Testing a trial state with one node for a hindered plane rotor

A plane rotor has H = −d²/dθ² + V with V = −(1/2) cos θ − (1/2) cos 3θ, on 2π-periodic functions and in units of its rotational constant. E₀ < E₁ < … are its levels among states even in θ. With c = cos θ ∈ [−1, 1], V = c − 2c³. The state ψ = c − 4/5 has as many nodes as the eigenfunction of E₁, and mean energy C. Prove or refute the claim E₁ ≤ C.

Bounds are rounded outwards (lower ones down, upper ones up), and C is rounded towards E₁. Gaps and percentages come from the rounded numbers as printed.

The variational principle covers the trial state only if it is orthogonal to the exact lowest state. Here ψ′ = −sin θ. Averaging over the normalized measure, ⟨cⁿ⁺²⟩/⟨cⁿ⟩ = (n + 1)/(n + 2) and odd moments vanish, so ⟨c²⟩ = 1/2 and ⟨c⁴⟩ = 3/8. Then
  norm = ⟨c² − 8c/5 + 16/25⟩ = 1/2 + 16/25 = 57/50
  kinetic = ⟨−c² + 1⟩ = −1/2 + 1 = 1/2
  potential = ⟨−2c⁵ + 16c⁴/5 − 7c³/25 − 8c²/5 + 16c/25⟩ = 6/5 − 4/5 = 2/5
so C = (1/2 + 2/5)/(57/50) = 15/19 < 0.790.

Let ξ = P exp(−∫W dθ) have one node in 0 < θ < π. States that vanish at ξ's node form a subspace of codimension one, on which Barta's argument works on each side, so E₁ ≥ inf U with U = Hξ/ξ = V + W′ − W² + (2WP′ − P″)/P. W is chosen to cancel the pole, and primes mean d/dθ. Take P = c − 1/3 and W = (c²/3 + 65/432) sin θ. Then
  2WP′ − P″ = 2c⁴/3 − 79c²/216 + c − 65/216 = (2c³/3 + 2c²/9 − 7c/24 + 65/72)(c − 1/3)
  V + W′ − W² = c⁶/9 − 7c⁴/648 − c³ − 14495c²/186624 + 209c/432 − 4225/186624
  U = c⁶/9 − 7c⁴/648 − c³/3 + 26977c²/186624 + 83c/432 + 164255/186624
  U − 21/25 = (c + 1/3)²[(1/9)c²(c − 1/3)² + (1 − c)(71/216 − c/72) + 533/20736] + (1/64)(c − 7/36)² + 13/76800 ≥ 0
so E₁ ≥ 21/25 = 0.84. That exceeds C, so the claim is false.

A second Ritz value is always an upper bound. Take φ = 1 and the orthogonal χ = c. Matrix elements are taken as (g, Hh) = ∫(g′h′ + Vgh). Averaging over the normalized measure, ⟨cⁿ⁺²⟩/⟨cⁿ⟩ = (n + 1)/(n + 2) and odd moments vanish, so ⟨c²⟩ = 1/2 and ⟨c⁴⟩ = 3/8. Then
  (φ, Hφ) = ⟨−2c³ + c⟩ = 0
  (φ, Hχ) = ⟨−2c⁴ + c²⟩ = −3/4 + 1/2 = −1/4
  (χ, Hχ) = ⟨−2c⁵ + c³ − c² + 1⟩ = −1/2 + 1 = 1/2
  ‖χ‖² = ⟨c²⟩ = 1/2
The Ritz values solve E(E − 1) = 1/8, so E₀ ≤ 1/2 − √((1/2)² + 1/8) = 1/2 − √6/4 < −0.112 and E₁ ≤ 1/2 + √((1/2)² + 1/8) = 1/2 + √6/4 < 1.113.

So 0.840 ≤ E₁ ≤ 1.113, a gap of 24% of the spacing E₁ − E₀ (1.16). Numerically (uncertified) E₁ ≈ 1.0319. On the same scale the lower bound misses it by 17%, and the upper by 7.0%.